The scattering length of the finite-range potential ln²(r)/r in the s wave, bounded by its Born series

In the continuum in three dimensions, H = −∇² + g v(r) (ħ = 1, mass ½), with v(r) = ln²(r)/r for r < 1 and v = 0 beyond. At zero energy and ℓ = 0 the radial function R approaches 1 − a/r. How tightly do N Born terms confine a at g = 12 and g = −0.76, and what changes with ℓ = 1?

Bounds are rounded outwards (lower ones down, upper ones up), as is the limit on the eigenvalues x, but coefficients in formulas go to the nearest. Percentages, except shares of μ, come from the printed numbers.

Expand R = Σ(−g)ⁿfₙ from the free solution f₀ = 1. Later orders are bounded and solve −fₙ₊₁″ − 2fₙ₊₁′/r = v fₙ with fₙ₊₁′(1) = −fₙ₊₁(1). Then a = m₀g − m₁g² + m₂g³ − …, with mₙ = fₙ₊₁(1).

v f₀ = ln²(r)/r
f₁ = 2 − 7r/4 + 3r ln(r)/2 − r ln²(r)/2
m₀ = 1/4 = 0.25
v f₁ = 2 ln²(r)/r − 7 ln²(r)/4 + 3 ln³(r)/2 − ln⁴(r)/2
f₂ = 21/8 − 7r/2 + 3r ln(r) − r ln²(r) + 703r²/648 − 203r² ln(r)/108 + 13r² ln²(r)/9 − 19r² ln³(r)/36 + r² ln⁴(r)/12
m₁ = 17/81 ≈ 0.2098765
m₂ = 68657/331776, m₃ ≈ 0.2122308, m₄ ≈ 0.2201502, m₅ ≈ 0.2291710, m₆ ≈ 0.2388301

These are moments of a positive measure μ on the eigenvalues x of the Birman–Schwinger kernel K = √v (−∇²)⁻¹ √v, and a = ∫ g dμ/(1 + gx). Here Tr K = 2 and Tr K² = 5/4 = 1.25, which exceeds each x², so 0 < x < 1/0.89. For g > −0.89, Jensen's inequality for dμ shows that (g/4)/(1 + 68g/81) is below a for repulsion and above it for attraction. For x dμ it gives a ≤ g/4 − (17g²/81)/(1 + 68657g/69632). For (1 − 0.89x)dμ, whose mean is (m₁ − 0.89m₂)/(m₀ − 0.89m₁) ≈ 0.406612, it gives a ≥ 0.0990571g/(1 + 0.406612g) + 0.150943g/(1 + 100g/89). With m₀m₂ − m₁² = 826241/107495424, m₀m₃ − m₁m₂ ≈ 0.0096263 and m₁m₃ − m₂² ≈ 0.0017190, the two-point Gauss rule sharpens the first formula to (g/4 + 0.103224g²)/(1 + 1.25240g + 0.223647g²). Decimals are shown rounded, while these formulas, the Born sums and the bounds use unrounded ones. The tables use such rules for N moments, fixing nodes at the ends of the range as needed (Radau, Lobatto), and gaps are relative to a as found by direct integration.

At g = 12 the series diverges, its radius being below m₀/m₁ ≈ 1.191:
N | Born sum | lower | upper | gap
1 | 3.000 | 0.207 | 3.00 | 699%
2 | −27.22 | 0.270 | 0.914 | 161%
3 | 330.4 | 0.327 | 0.645 | 80%
4 | −4070 | 0.370 | 0.548 | 45%
5 | 50710 | 0.375 | 0.425 | 13%
6 | −633600 | 0.3952 | 0.421 | 6.5%
7 | 7924000 | 0.3958 | 0.4014 | 1.4%
Direct integration (uncertified) gives 0.3993, so the upper bound has 84% of the slack at N = 4. The hard sphere's a ≤ 1 beats the upper bound up to N = 1.

At g = −0.76 the sector has no bound state, since 0.76 < 0.89:
N | Born sum | lower | upper | gap
1 | −0.1900 | −1.301 | −0.190 | 150%
2 | −0.3112 | −1.020 | −0.524 | 67%
3 | −0.4021 | −0.895 | −0.673 | 30%
4 | −0.4729 | −0.834 | −0.7351 | 13%
5 | −0.5287 | −0.764 | −0.74069 | 3.1%
6 | −0.5729 | −0.7445 | −0.741324 | 0.43%
7 | −0.6078 | −0.74150 | −0.7413511 | 0.020%
Direct integration (uncertified) gives −0.7413527, so the four-term sum misses by 36% and the Gauss rule by 0.84%.

With ℓ = 1, R approaches r − a/r², R/r = Σ(−g)ⁿfₙ, f₀ = 1 and −fₙ₊₁″ − 4fₙ₊₁′/r = v fₙ with fₙ₊₁′(1) = −3fₙ₊₁(1):
v f₀ = ln²(r)/r
f₁ = 2/3 − 21r/32 + 5r ln(r)/8 − r ln²(r)/4
m₀ = 1/96 ≈ 0.01041667
v f₁ = 2 ln²(r)/(3r) − 21 ln²(r)/32 + 5 ln³(r)/8 − ln⁴(r)/4
f₂ = 287/1152 − 7r/16 + 5r ln(r)/12 − r ln²(r)/6 + 75669r²/400000 − 14397r² ln(r)/40000 + 2511r² ln²(r)/8000 − 53r² ln³(r)/400 + r² ln⁴(r)/40
m₁ = 181/225000 ≈ 0.0008044444
m₂ = 102689/1036800000, m₃ ≈ 0.00001465996
Now Tr K = 2/3 ≈ 0.66667 and Tr K² = 31/576 ≈ 0.053819, so 0 < x < 1/4.3. For g > −4.3, 0.00908249g/(1 + 0.0544091g) + 0.00133418g/(1 + 10g/43) ≤ a ≤ g/96 − (181g²/225000)/(1 + 102689g/834048). At g = 12 that is 0.0701 ≤ a ≤ 0.0783, around the integrated 0.07393, a gap of 11% instead of 80%. The Gauss rule (g/96 + 0.00117370g²)/(1 + 0.189902g + 0.00515725g²) gives a ≥ 0.07311. Numerically, the largest x is 1/5.611 instead of 1/0.9590, and its share of μ 20% instead of 74%.